Anticommutation bounds for the Kitaev–Γ model on a ring of 6 with a dangling site on each vertex

With Pauli matrices X, Y, Z on 12 sites, H is the sum of
−4XᵢXⱼ − YᵢZⱼ − ZᵢYⱼ on i–j = 1–2, 3–4, 5–11, 6–12
−4YᵢYⱼ − XᵢZⱼ − ZᵢXⱼ on i–j = 1–6, 2–3, 4–5
−4ZᵢZⱼ − XᵢYⱼ − YᵢXⱼ on i–j = 1–7, 2–8, 3–9, 4–10, 5–6
Bound its lowest eigenvalue E₀.

Bounds, including those on the stars' eigenvalues, are rounded outwards (lower ones down, upper ones up). Percentages come from the printed bounds.

The 36 terms alone give E₀ ≥ −12×4 − 24×1 = −72. If strings P anticommute in pairs, (Σ cP)² = Σ c². Split H into such groups, and add up their minima:
  −4X₁X₂ − 4Y₁Y₆ − 4Z₁Z₇ ≥ −√48
  −Y₁Z₂ − Z₁X₆ − X₁Y₇ ≥ −√3
  −Z₁Y₂ − X₂Z₃ − 4Z₂Z₈ ≥ −√18
  −4X₃X₄ − 4Y₂Y₃ − 4Z₃Z₉ ≥ −√48
  −Y₃Z₄ − X₄Y₁₀ ≥ −√2
  −Z₃Y₄ − X₄Z₅ − 4Z₄Z₁₀ ≥ −√18
  −4X₅X₁₁ − 4Y₄Y₅ − 4Z₅Z₆ ≥ −√48
  −Z₅Y₁₁ − Z₄X₅ − Y₅X₆ ≥ −√3
  −4X₆X₁₂ − X₁Z₆ − X₅Y₆ ≥ −√18
  −Z₂X₃ − Y₂X₈ ≥ −√2
  the 8 terms left, one by one, ≥ −8
So E₀ ≥ −3×√48 − 2×√3 − 3×√18 − 2×√2 − 8×1 ≥ −47.806.

Halving some terms between two groups does better:
  −2X₁X₂ − 2Y₁Y₆ − 4Z₁Z₇ ≥ −√24
  −2X₁X₂ − 2Y₂Y₃ − 4Z₂Z₈ ≥ −√24
  −0.5Y₁Z₂ − 0.5Z₁X₆ − X₁Y₇ ≥ −√1.5
  −0.5Y₁Z₂ − 0.5X₂Z₃ − Y₂X₈ ≥ −√1.5
  −0.5Z₁Y₂ − 0.5X₁Z₆ − Y₁X₇ ≥ −√1.5
  −0.5Z₁Y₂ − 0.5Z₂X₃ − X₂Y₈ ≥ −√1.5
  −2X₃X₄ − 2Y₂Y₃ − 4Z₃Z₉ ≥ −√24
  −2X₃X₄ − 2Y₄Y₅ − 4Z₄Z₁₀ ≥ −√24
  −0.5Y₃Z₄ − 0.5X₂Z₃ − X₃Y₉ ≥ −√1.5
  −0.5Y₃Z₄ − 0.5X₄Z₅ − Y₄X₁₀ ≥ −√1.5
  −0.5Z₃Y₄ − 0.5Z₂X₃ − Y₃X₉ ≥ −√1.5
  −0.5Z₃Y₄ − 0.5Z₄X₅ − X₄Y₁₀ ≥ −√1.5
  −4X₅X₁₁ − 2Y₄Y₅ − 2Z₅Z₆ ≥ −√24
  −Y₅Z₁₁ − 0.5X₄Z₅ − 0.5X₅Y₆ ≥ −√1.5
  −Z₅Y₁₁ − 0.5Z₄X₅ − 0.5Y₅X₆ ≥ −√1.5
  −4X₆X₁₂ − 2Y₁Y₆ − 2Z₅Z₆ ≥ −√24
  −Y₆Z₁₂ − 0.5X₁Z₆ − 0.5Y₅X₆ ≥ −√1.5
  −Z₆Y₁₂ − 0.5Z₁X₆ − 0.5X₅Y₆ ≥ −√1.5
So E₀ ≥ −6×√24 − 12×√1.5 ≥ −44.091.

Or split H into stars, each with half of each of one site's bonds. Their lowest eigenvalues are at least −5.063 for {1…6} and −3 for {7…12}, so E₀ ≥ −48.378.

From above, take a stabilizer state with X₅X₁₁ = Y₅Z₁₁ = X₆X₁₂ = Y₆Z₁₂ = Z₁Z₇ = X₁Y₇ = Z₂Z₈ = X₂Y₈ = Z₃Z₉ = X₃Y₉ = Z₄Z₁₀ = X₄Y₁₀ = +1. Then Z₅Y₁₁ = X₅X₁₁·Y₅Z₁₁ = +1, Z₆Y₁₂ = X₆X₁₂·Y₆Z₁₂ = +1, Y₁X₇ = Z₁Z₇·X₁Y₇ = +1, Y₂X₈ = Z₂Z₈·X₂Y₈ = +1, Y₃X₉ = Z₃Z₉·X₃Y₉ = +1 and Y₄X₁₀ = Z₄Z₁₀·X₄Y₁₀ = +1. The other 18 terms average 0, as each anticommutes with one of these (X₁X₂ with Z₁Z₇, Y₁Z₂ with Z₁Z₇, Z₁Y₂ with X₁Y₇, X₃X₄ with Z₃Z₉, Y₃Z₄ with Z₃Z₉, Z₃Y₄ with X₃Y₉, Y₁Y₆ with X₆X₁₂, X₁Z₆ with X₆X₁₂, …). So E₀ ≤ −6×4 − 12×1 = −36.

A Lanczos vector on 4096 states certifies E₀ ≤ −41.81266. Relative to that upper bound, the groups are 5.4% off, the stars 16% and the stabilizer state 14%. A moment bound minimizes ⟨H⟩ requiring only ⟨O†O⟩ ≥ 0, for O in the span of 1 and:
  the 36 single Paulis (306 moments after symmetry, 0.1 s): E₀ ≥ −70.796, 69% off
  the 36 terms, knowing only which anticommute (Lovász): E₀ ≥ −44.091, 5.4% off
  the terms, with their true products (270 moments): E₀ ≥ −43.899, 5.0% off
  + all strings on a site or bond (2277 moments, 6 s): E₀ ≥ −42.138, 0.78% off

Uncertified means of each type of term:
term | Lovász | last relaxation | a ground state
XX | 0.612 | 0.600 | 0.597
YZ | 0.612 | 0.555 | 0.545
ZY | 0.612 | 0.549 | 0.540
YY | 0.408 | 0.382 | 0.354
XZ | 0.408 | 0.253 | 0.216
ZX | 0.408 | 0.306 | 0.268
ZZ | 0.734 | 0.730 | 0.742
XY | 0.734 | 0.723 | 0.737
YX | 0.734 | 0.729 | 0.742